A ladder of bounds on the lowest ¹Ag, ³B₃u and ¹B₃u levels of Li₂⁴⁺ beside two charges −1/2 (60° rhombus, R = 0.8 bohr)

Two electrons move in the continuum around fixed point charges: Li(1), X(1), Li(2) and X(2) go round a rhombus of side R, whose angle at Li(1) is 60°, where R = 0.8. In atomic units Ĥ = h₁ + h₂ + 1/r₁₂, with h = −∇²/2 − 3/r_Li(1) + (1/2)/r_X(1) − 3/r_Li(2) + (1/2)/r_X(2). Energies omit the Coulomb energy among the centres, −4·(3/2)/0.8 + (1/4)/0.8 + 9/1.3856 ≈ −0.692. The point group is D2h, with Li(1) at (0.69, 0, 0), X(1) at (0, 0.40, 0), Li(2) at (−0.69, 0, 0) and X(2) at (0, −0.40, 0). In each of the sectors ¹Ag (totally symmetric), ³B₃u (transforming like x) and ¹B₃u, the levels are E₀ ≤ E₁ ≤ …, with each multiplet counted once. Enclose E₀.

Bounds are rounded outwards (lower ones and ρ down, upper ones up). Percentage gaps come from the printed numbers.

The simplest bound drops the negative charges, which only repel the electrons, and unites the other centres. With the hydrogen-like g_A = −∇²/2 − 6/r_A, h ≥ (1/2)g_Li(1) + (1/2)g_Li(2), so dropping the electrons' own repulsion and filling each g's shells gives at least −36 for singlets (1s²) and −22.5 for triplets (1s 2s). The states of h below −0.64 are counted by the eigenvalues above 1 of its Birman–Schwinger kernel. Expanding that in 2024 Sturmians, with a bound on the rest, shows that eigenvalue number 30 is at most 0.986, so there are only 29: 7×ag + 5×b₃u + 5×b₁u + 5×b₂u + 2×b₂g + 2×b₁g + 2×b₃g + au. Gaussian orbitals |i⟩ approximate those, and 2×ag + b₂g + b₁g + b₃u + b₁u + b₂u more allow for correlation. Bounds on their residuals prove h ≥ Σ eᵢ|i⟩⟨i| − 0.64(1 − P), where P projects on all 36. These are the main ones used below, with their radius about the centre of |charge|, their mean inverse distance from each kind of centre (which shows where they sit) and their e:

orbital | √⟨r²⟩ | ⟨1/r_Li(1)⟩ | ⟨1/r_X(1)⟩ | e
1ag | 0.859 | 1.82 | 1.29 | −5.717
1b₃u | 0.937 | 1.92 | 1.13 | −5.093
2ag | 2.1 | 0.66 | 0.60 | −1.935
3ag | 1.8 | 0.78 | 0.79 | −1.699
2b₃u | 2.4 | 0.61 | 0.51 | −1.657

¹Ag has 9·10/2 (ag⊗ag) + 6·7/2 (b₃u⊗b₃u) + 6·7/2 (b₁u⊗b₁u) + 6·7/2 (b₂u⊗b₂u) + 3·4/2 (b₂g⊗b₂g) + 3·4/2 (b₁g⊗b₁g) + 2·3/2 (b₃g⊗b₃g) + 1·2/2 (au⊗au) = 124 configurations. ³B₃u has 9·6 (ag⊗b₃u) + 6·3 (b₁u⊗b₂g) + 6·3 (b₂u⊗b₁g) + 2·1 (b₃g⊗au) = 92 configurations. ¹B₃u has 9·6 (ag⊗b₃u) + 6·3 (b₁u⊗b₂g) + 6·3 (b₂u⊗b₁g) + 2·1 (b₃g⊗au) = 92 configurations. Without repulsion a configuration has its bare energy, the sum of its e. A state with an electron outside P is only known to lie above −5.717 − 0.64 = −6.357, a ceiling on every bound from these orbitals. Bazley's projection restores part of the repulsion: by Cauchy–Schwarz, 1/r₁₂ is at least the operator that is (Q r₁₂ Q)⁻¹ on a set Q of configurations and 0 elsewhere, so that replacement lowers every level.

Alone in Q, a configuration is lifted by 1/⟨r₁₂⟩, which is less than its true ⟨1/r₁₂⟩, while the others stay at their bare energies. The lowest few are:

sector | configuration | bare | ⟨r₁₂⟩ | bare + 1/⟨r₁₂⟩ | ⟨1/r₁₂⟩
¹Ag | (1ag)² | −5.717 − 5.717 = −11.434 | 1.092 | −10.52 | 1.30
¹Ag | (1b₃u)² | −5.093 − 5.093 = −10.186 | 1.171 | −9.33 | 1.32
¹Ag | 1ag 2ag | −5.717 − 1.935 = −7.652 | 2.095 | −7.17 | 0.634
¹Ag | 1ag 3ag | −5.717 − 1.699 = −7.416 | 1.773 | −6.85 | 0.795
³B₃u | 1ag 1b₃u | −5.717 − 5.093 = −10.810 | 1.544 | −10.16 | 0.708
³B₃u | 1ag 2b₃u | −5.717 − 1.657 = −7.374 | 2.355 | −6.95 | 0.511
³B₃u | 1b₃u 2ag | −5.093 − 1.935 = −7.028 | 2.143 | −6.56 | 0.551
³B₃u | 1b₃u 3ag | −5.093 − 1.699 = −6.792 | 1.894 | −6.26 | 0.669
¹B₃u | 1ag 1b₃u | −5.717 − 5.093 = −10.810 | 0.7262 | −9.43 | 1.88
¹B₃u | 1ag 2b₃u | −5.717 − 1.657 = −7.374 | 2.340 | −6.95 | 0.577
¹B₃u | 1b₃u 2ag | −5.093 − 1.935 = −7.028 | 2.128 | −6.56 | 0.622
¹B₃u | 1b₃u 3ag | −5.093 − 1.699 = −6.792 | 1.746 | −6.22 | 0.796

With Q made of all configurations of the lowest orbitals (22 s in all), each sector's first two levels are bounded as follows:

orbitals | size of Q in ¹Ag | E₀ ≥ | E₁ ≥ | size of Q in ³B₃u | E₀ ≥ | E₁ ≥ | size of Q in ¹B₃u | E₀ ≥ | E₁ ≥
1 | 1 | −10.518 | −10.186 | 0 | −10.810 | −7.374 | 0 | −10.810 | −7.374
2 | 2 | −10.486 | −9.098 | 1 | −10.163 | −7.374 | 1 | −9.433 | −7.374
3 | 3 | −10.485 | −9.097 | 1 | −10.163 | −7.374 | 1 | −9.433 | −7.374
4 | 4 | −10.483 | −9.096 | 1 | −10.163 | −7.374 | 1 | −9.433 | −7.374
6 | 9 | −10.467 | −9.074 | 3 | −10.150 | −7.374 | 3 | −9.410 | −7.374
9 | 13 | −10.466 | −9.054 | 8 | −10.148 | −6.945 | 8 | −9.386 | −6.938
13 | 22 | −10.465 | −9.053 | 12 | −10.148 | −6.945 | 12 | −9.385 | −6.938
29 | 83 | −10.460 | −9.040 | 57 | −10.143 | −6.936 | 57 | −9.371 | −6.928
32 | 103 | −10.435 | −8.984 | 72 | −10.127 | −6.932 | 72 | −9.323 | −6.924
36 | 124 | −10.422 | −8.920 | 92 | −10.120 | −6.918 | 92 | −9.243 | −6.907

For a normalized ψ of K symmetrized correlated Gaussians, λ = ⟨Ĥ⟩ is an upper bound and r = (Ĥ − λ)ψ is the residual. If λ < ρ ≤ E₁, then (Ĥ − E₀)(Ĥ − ρ) ≥ 0, which gives Temple's E₀ ≥ λ − ‖r‖²/(ρ − λ). Even with half its kinetic energy, h is certified to stay above −11. So with T the electrons' kinetic energy and any s > 0, Ĥ + c ≥ (T + s)/2 for c = 22 + s/2. Dividing the product by Ĥ + c discounts the residual's short wavelengths, and gives the weighted bound E₀ ≥ λ − μ(ρ + c)/(ρ − λ) for a certified μ ≥ 2⟨r|(T + s)⁻¹|r⟩. Both norms are rounded up far enough to cover the rounding of λ.

¹Ag has ρ = −8.92, s = 5 and c = 24.5:

K | λ | ‖r‖² | μ | Temple's bound | weighted bound | seconds
4 | −10.275 | 29.2 | 0.211 | −31.9 | −12.702 | 0.1
8 | −10.359 | 16.6 | 0.0508 | −21.9 | −10.910 | 0.3
16 | −10.3784 | 8.84 | 0.00900 | −16.44 | −10.4746 | 0.7
32 | −10.3816 | 3.98 | 0.00113 | −13.11 | −10.3937 | 2.2
64 | −10.38203 | 1.56 | 0.000112 | −11.45 | −10.38323 | 7.6
128 | −10.382070 | 0.640 | 1.27×10⁻⁵ | −10.820 | −10.382206 | 28
256 | −10.3820744 | 0.350 | 2.92×10⁻⁶ | −10.622 | −10.3821056 | 98

In the last row ρ − λ = 1.4620744, so the weighted bound subtracts 2.92×10⁻⁶·15.58/1.4620744 ≤ 0.0000312.

³B₃u has ρ = −6.918, s = 5 and c = 24.5:

K | λ | ‖r‖² | μ | Temple's bound | weighted bound | seconds
2 | −9.901 | 44.3 | 0.436 | −24.8 | −12.471 | 0.07
4 | −10.054 | 29.2 | 0.113 | −19.37 | −10.688 | 0.2
8 | −10.096 | 14.4 | 0.0191 | −14.63 | −10.202 | 0.4
16 | −10.1036 | 6.60 | 0.00320 | −12.18 | −10.1213 | 0.8
32 | −10.10487 | 2.60 | 0.000398 | −10.921 | −10.10707 | 2.1
64 | −10.105006 | 1.16 | 3.29×10⁻⁵ | −10.469 | −10.105188 | 7.8
128 | −10.1050173 | 0.449 | 4.10×10⁻⁶ | −10.246 | −10.1050400 | 28

In the last row ρ − λ = 3.1870173, so the weighted bound subtracts 4.10×10⁻⁶·17.582/3.1870173 ≤ 0.0000227.

¹B₃u has ρ = −6.907, s = 5 and c = 24.5:

K | λ | ‖r‖² | μ | Temple's bound | weighted bound | seconds
4 | −9.008 | 23.8 | 0.120 | −20.4 | −10.013 | 0.2
8 | −9.054 | 13.8 | 0.0361 | −15.49 | −9.350 | 0.4
16 | −9.0693 | 8.04 | 0.00775 | −12.79 | −9.1324 | 0.8
32 | −9.07219 | 3.86 | 0.00122 | −10.86 | −9.08211 | 2.3
64 | −9.072655 | 1.25 | 9.98×10⁻⁵ | −9.650 | −9.073466 | 7.5
128 | −9.0726903 | 0.519 | 1.15×10⁻⁵ | −9.313 | −9.0727838 | 28
256 | −9.0726939 | 0.285 | 2.21×10⁻⁶ | −9.205 | −9.0727119 | 110

In the last row ρ − λ = 2.1656939, so the weighted bound subtracts 2.21×10⁻⁶·17.593/2.1656939 ≤ 0.0000180.

Here are the lower bounds together. In brackets is each one's gap to the best upper bound, relative to the ionization energy (the ion's ground energy, from a separate trial function, less this level's upper bound: −5.713 + 10.382 = 4.669 for ¹Ag, −5.713 + 10.105 = 4.392 for ³B₃u, −5.713 + 9.072 = 3.359 for ¹B₃u).

method | ¹Ag | ³B₃u | ¹B₃u
united positive centres | −36 (549%) | −22.5 (282%) | −36 (802%)
bare | −11.434 (23%) | −10.810 (16%) | −10.810 (52%)
Bazley, one configuration | −10.518 (2.9%) | −10.163 (1.3%) | −9.433 (11%)
Bazley, 36 orbitals | −10.422 (0.86%) | −10.120 (0.34%) | −9.243 (5.1%)
Temple | −10.622 (5.1%) | −10.246 (3.2%) | −9.205 (3.9%)
weighted | −10.3821056 (0.00067%) | −10.1050400 (0.00052%) | −9.0727119 (0.00054%)
E₀ ∈ | [−10.3821056, −10.3820744] | [−10.1050400, −10.1050173] | [−9.0727119, −9.0726939]

³B₃u − ¹Ag is in [0.2770344, 0.2770883], and the first row whose bound on ³B₃u proves that order is "Bazley, one configuration". ¹B₃u − ¹Ag is in [1.3093625, 1.3094117], and the first row whose bound on ¹B₃u proves that order is "Bazley, one configuration". The lowest triplet is ³B₃u, as the same methods give ³B₁u ≥ −7.348, ³B₂u ≥ −7.288, ³Ag ≥ −7.147 and at least −6.779 in every other sector. The last trial functions have these means, which are not bounds (Σ runs over the electrons, and equivalent centres are averaged):

state | kinetic energy | r₁₂ | 1/r₁₂ | Σ1/r_Li(1) | Σ1/r_X(1)
¹Ag | 7.879 | 1.41 | 0.872 | 3.604 | 2.492
³B₃u | 9.113 | 1.58 | 0.688 | 3.715 | 2.381
¹B₃u | 7.582 | 0.857 | 1.580 | 3.434 | 2.367